Contact wells on a line

(a) A particle on the line has H = −d²/dx² − Σgᵢδ(x − xᵢ) (ħ²/2m = 1), with g = (3/2, 1, 1/2, 2) at the points 0, 1, 3, 5. Enclose the lowest energy E₀.
(b) As in (a), with g = (2, 1, 1/2, 2).
(c) As in (a), with g = (3, 1, 1/2, 2).

Bounds are rounded outwards (lower ones down, upper ones up). Gaps and percentages come from the rounded numbers as printed.

(a) At fixed values v on the wells, the least ∫(ψ′² + κ²ψ²) is κv·Mv. A stretch of length L adds coth κL to M's diagonal at both ends and −1/sinh κL between them, and a half-line adds 1. So E₀ ≥ −κ² exactly when κM − diag g ≥ 0, and as no off-diagonal entry is positive it is enough that κ(Mv)ᵢ ≥ gᵢvᵢ for one positive v. Rational e^κ makes M rational.

κ = ln(7/2) gives (coth, 1/sinh) = (53/45, 28/45) for L = 1 and (2417/2385, 392/2385) for L = 2. With v = (1, 1, 1, 1),
  (14/9) ln(7/2) ≥ 3/2, as (Mv)₁ = 98/45 − 28/45 = 14/9
  (670/477) ln(7/2) ≥ 1, as (Mv)₂ = −28/45 + 1742/795 − 392/2385 = 670/477
  (90/53) ln(7/2) ≥ 1/2, as (Mv)₃ = −392/2385 + 4834/2385 − 392/2385 = 90/53
  (98/53) ln(7/2) ≥ 2, as (Mv)₄ = −392/2385 + 4802/2385 = 98/53
so E₀ ≥ −ln²(7/2) > −1.570.

κ = ln 3 gives (coth, 1/sinh) = (5/4, 3/4) for L = 1 and (41/40, 9/40) for L = 2. With v = (1, 1, 1, 2),
  (3/2) ln 3 ≥ 3/2, as (Mv)₁ = 9/4 − 3/4 = 3/2
  (13/10) ln 3 ≥ 1, as (Mv)₂ = −3/4 + 91/40 − 9/40 = 13/10
  (11/8) ln 3 ≥ 1/2, as (Mv)₃ = −9/40 + 41/20 − 9/20 = 11/8
  (153/40) ln 3 ≥ 4, as (Mv)₄ = −9/40 + 81/20 = 153/40
so E₀ ≥ −ln²3 > −1.207.

κ = ln(8/3) gives (coth, 1/sinh) = (73/55, 48/55) for L = 1 and (4177/4015, 1152/4015) for L = 2. Then v = (0, 0, 1, 3) has Mv = (0, −1152/4015, 4898/4015, 23424/4015), and κv·Mv = (4898/4015 + 70272/4015) ln(8/3) < 1/2 + 18 = Σgv². So E₀ ≤ −ln²(8/3) < −0.962.

So −1.207 ≤ E₀ ≤ −0.962, a gap of 24% of |E₀|. Numerically (uncertified) E₀ ≈ −1.0157. On the same scale the lower bounds −1.570 and −1.207 miss it by 55% and 19%, and the upper by 5.3%.

(b) κ = ln 4 gives (coth, 1/sinh) = (17/15, 8/15) for L = 1 and (257/255, 32/255) for L = 2. With v = (1, 1, 1, 1),
  (8/5) ln 4 ≥ 2, as (Mv)₁ = 32/15 − 8/15 = 8/5
  (126/85) ln 4 ≥ 1, as (Mv)₂ = −8/15 + 182/85 − 32/255 = 126/85
  (30/17) ln 4 ≥ 1/2, as (Mv)₃ = −32/255 + 514/255 − 32/255 = 30/17
  (32/17) ln 4 ≥ 2, as (Mv)₄ = −32/255 + 512/255 = 32/17
so E₀ ≥ −ln²4 > −1.93.

κ = ln(10/3) gives (coth, 1/sinh) = (109/91, 60/91) for L = 1 and (10081/9919, 1800/9919) for L = 2. With v = (3, 2, 1, 1),
  (480/91) ln(10/3) ≥ 6, as (Mv)₁ = 600/91 − 120/91 = 480/91
  (22504/9919) ln(10/3) ≥ 2, as (Mv)₂ = −180/91 + 43924/9919 − 1800/9919 = 22504/9919
  (14762/9919) ln(10/3) ≥ 1/2, as (Mv)₃ = −3600/9919 + 20162/9919 − 1800/9919 = 14762/9919
  (200/109) ln(10/3) ≥ 2, as (Mv)₄ = −1800/9919 + 20000/9919 = 200/109
so E₀ ≥ −ln²(10/3) > −1.45.

κ = ln(11/4) gives (coth, 1/sinh) = (137/105, 88/105) for L = 1 and (14897/14385, 3872/14385) for L = 2. Then v = (2, 1, 0, 0) has Mv = (132/35, 9554/14385, −3872/14385, 0), and κv·Mv = (264/35 + 9554/14385) ln(11/4) < 8 + 1 = Σgv². So E₀ ≤ −ln²(11/4) < −1.02.

So −1.45 ≤ E₀ ≤ −1.02, a gap of 36% of |E₀|. Numerically (uncertified) E₀ ≈ −1.201. On the same scale the lower bounds −1.93 and −1.45 miss it by 61% and 21%, and the upper by 15%.

(c) κ = ln 6 gives (coth, 1/sinh) = (37/35, 12/35) for L = 1 and (1297/1295, 72/1295) for L = 2. With v = (1, 1, 1, 1),
  (12/7) ln 6 ≥ 3, as (Mv)₁ = 72/35 − 12/35 = 12/7
  (430/259) ln 6 ≥ 1, as (Mv)₂ = −12/35 + 2666/1295 − 72/1295 = 430/259
  (70/37) ln 6 ≥ 1/2, as (Mv)₃ = −72/1295 + 2594/1295 − 72/1295 = 70/37
  (72/37) ln 6 ≥ 2, as (Mv)₄ = −72/1295 + 2592/1295 = 72/37
so E₀ ≥ −ln²6 > −3.22.

κ = ln 5 gives (coth, 1/sinh) = (13/12, 5/12) for L = 1 and (313/312, 25/312) for L = 2. With v = (2, 1, 1, 1),
  (15/4) ln 5 ≥ 6, as (Mv)₁ = 25/6 − 5/12 = 15/4
  (61/52) ln 5 ≥ 1, as (Mv)₂ = −5/6 + 217/104 − 25/312 = 61/52
  (24/13) ln 5 ≥ 1/2, as (Mv)₃ = −25/312 + 313/156 − 25/312 = 24/13
  (25/13) ln 5 ≥ 2, as (Mv)₄ = −25/312 + 625/312 = 25/13
so E₀ ≥ −ln²5 > −2.60.

κ = ln(9/2) gives (coth, 1/sinh) = (85/77, 36/77) for L = 1 and (6577/6545, 648/6545) for L = 2. Then v = (3, 1, 0, 0) has Mv = (450/77, 4622/6545, −648/6545, 0), and κv·Mv = (1350/77 + 4622/6545) ln(9/2) < 27 + 1 = Σgv². So E₀ ≤ −ln²(9/2) < −2.26.

So −2.60 ≤ E₀ ≤ −2.26, a gap of 14% of |E₀|. Numerically (uncertified) E₀ ≈ −2.353. On the same scale the lower bounds −3.22 and −2.60 miss it by 37% and 10%, and the upper by 4.0%.